Ground state of 21 particles with the logarithmic repulsion −ln r on a ring torus

21 identical classical particles lie on the torus (ρ − 3)² + z² = 1 (ρ is the distance from the z axis). Each of the 210 pairs adds v = −ln r, with r the straight-line distance. Enclose the lowest energy E₀ over all configurations.

Bounds are rounded outwards (lower ones down, upper ones up). Gaps come from the printed bounds.

The tangent in r² at r = 5.8 gives v ≥ −1.2579 − 0.014864r² (rounded outwards). All points lie in a ball of squared radius 16, so Σ_pairs r² ≤ 7056, and E₀ ≥ −369.1. A regular 21-gon at ρ = 4 has the distances 1.192, 2.358, 3.471, 4.507, 5.441, 6.255, 6.928, 7.447, 7.799, 7.978. Unrounded, they give v = −0.175916, −0.857831, −1.24446, −1.50553, −1.69403, −1.83333, −1.93560, −2.00781, −2.05405, −2.07664, so E₀ ≤ −323.089.

The best of 600 numerical descents (point group C2), with its particles grouped by place on the meridian, and with distances and energies from the unrounded positions:
particles | ρ | z | azimuths φ (°) | nearest r | Σv within
10 | 3.89 to 3.94 | 0.34 to 0.45 | 0 53 86 121 155 189 223 258 292 326 | 1.33 to 1.42 | −72.7297
1 | 4 | 0 | 35 | 1.331 | 0
10 | 3.89 to 3.94 | −0.45 to −0.34 | 16 69 103 138 172 206 240 275 309 343 | 1.33 to 1.42 | −72.7297
Pairs between rows add −15.4559 (1 with 2), −147.3770 (1 with 3), −15.4559 (2 with 3). The total, verified and rounded up, gives E₀ ≤ −323.748.

Let K(x, x′) = Σ_m K_m(s, s′) cos m(φ − φ′), s being the place on the meridian. If each K_m is a positive semidefinite form in a few functions of s, then Σ_ij K, with i = j included, is a sum of squares. Subtracting it and sharing the one-body terms among the pairs gives E₀ ≥ 210 min [v − 2K(x, x′) + W(x) + W(x′)] with W = −K(x, x)/20. With functions adapted to the trial configuration above, a semidefinite program picks K at sampled positions, and the minimum is then bounded rigorously on small cells that cover all positions. Its dual, the relaxed optimum, is a pair distribution that no configuration need have. The table gives its (uncertified) particle count and mean z in zones cut midway between the rows above, omitting zones with under 0.01 and merging neighbours whose means nearly coincide. Gaps are relative to 21a|v′(a)| = 21.0, with a = 1.41 the median nearest distance.
functions for m = 0, 1, … | relaxed optimum | lower bound | gap | seconds
4 1 1 1 1 | 5.62 at 0.26, 15.38 at −0.11 | −333.12 | 45% | 4.8
4 3 3 1 1 1 1 | 0.12 at 0.32, 20.79 at ≈0, 0.09 at −0.33 | −327.74 | 19% | 5.3
6 5 5 3 3 2 2 1 1 | 0.06 at 0.31, 20.94 at ≈0 | −325.32 | 7.5% | 5.3
8 7 7 5 5 5 4 3 3 2 2 1 1 | 10.42 at 0.36, 0.04 at −0.03, 10.54 at −0.36 | −323.888 | 0.67% | 8.7
10 9 9 9 9 7 7 7 5 5 4 3 3 2 2 1 1 1 | 10.5 at 0.39, 10.5 at −0.39 | −323.809 | 0.29% | 19

A harmonic costs nothing on a thin ring where its own sum vanishes. On the trial's first row of 10, the unrounded angles give Σ_ij cos m(φ − φ′) = 0.28, 0.33, 0.42, 0.55, 0.67, 0.78, 0.96, 1.55, 4.09, 39.95, 50.1, 6.2, 2.26, 0.97 for m = 1 to 14. Of the best kernel's gap of 0.061 (with shares from unrounded values), 21% is the trial's Σ_ij K, led by m = 6 (4%). Passing from sampled positions to whole cells loses 33%, and the rest is pairs above the minimum.

In all, −323.809 ≤ E₀ ≤ −323.748, a gap of 0.29% against the tangent's 216%.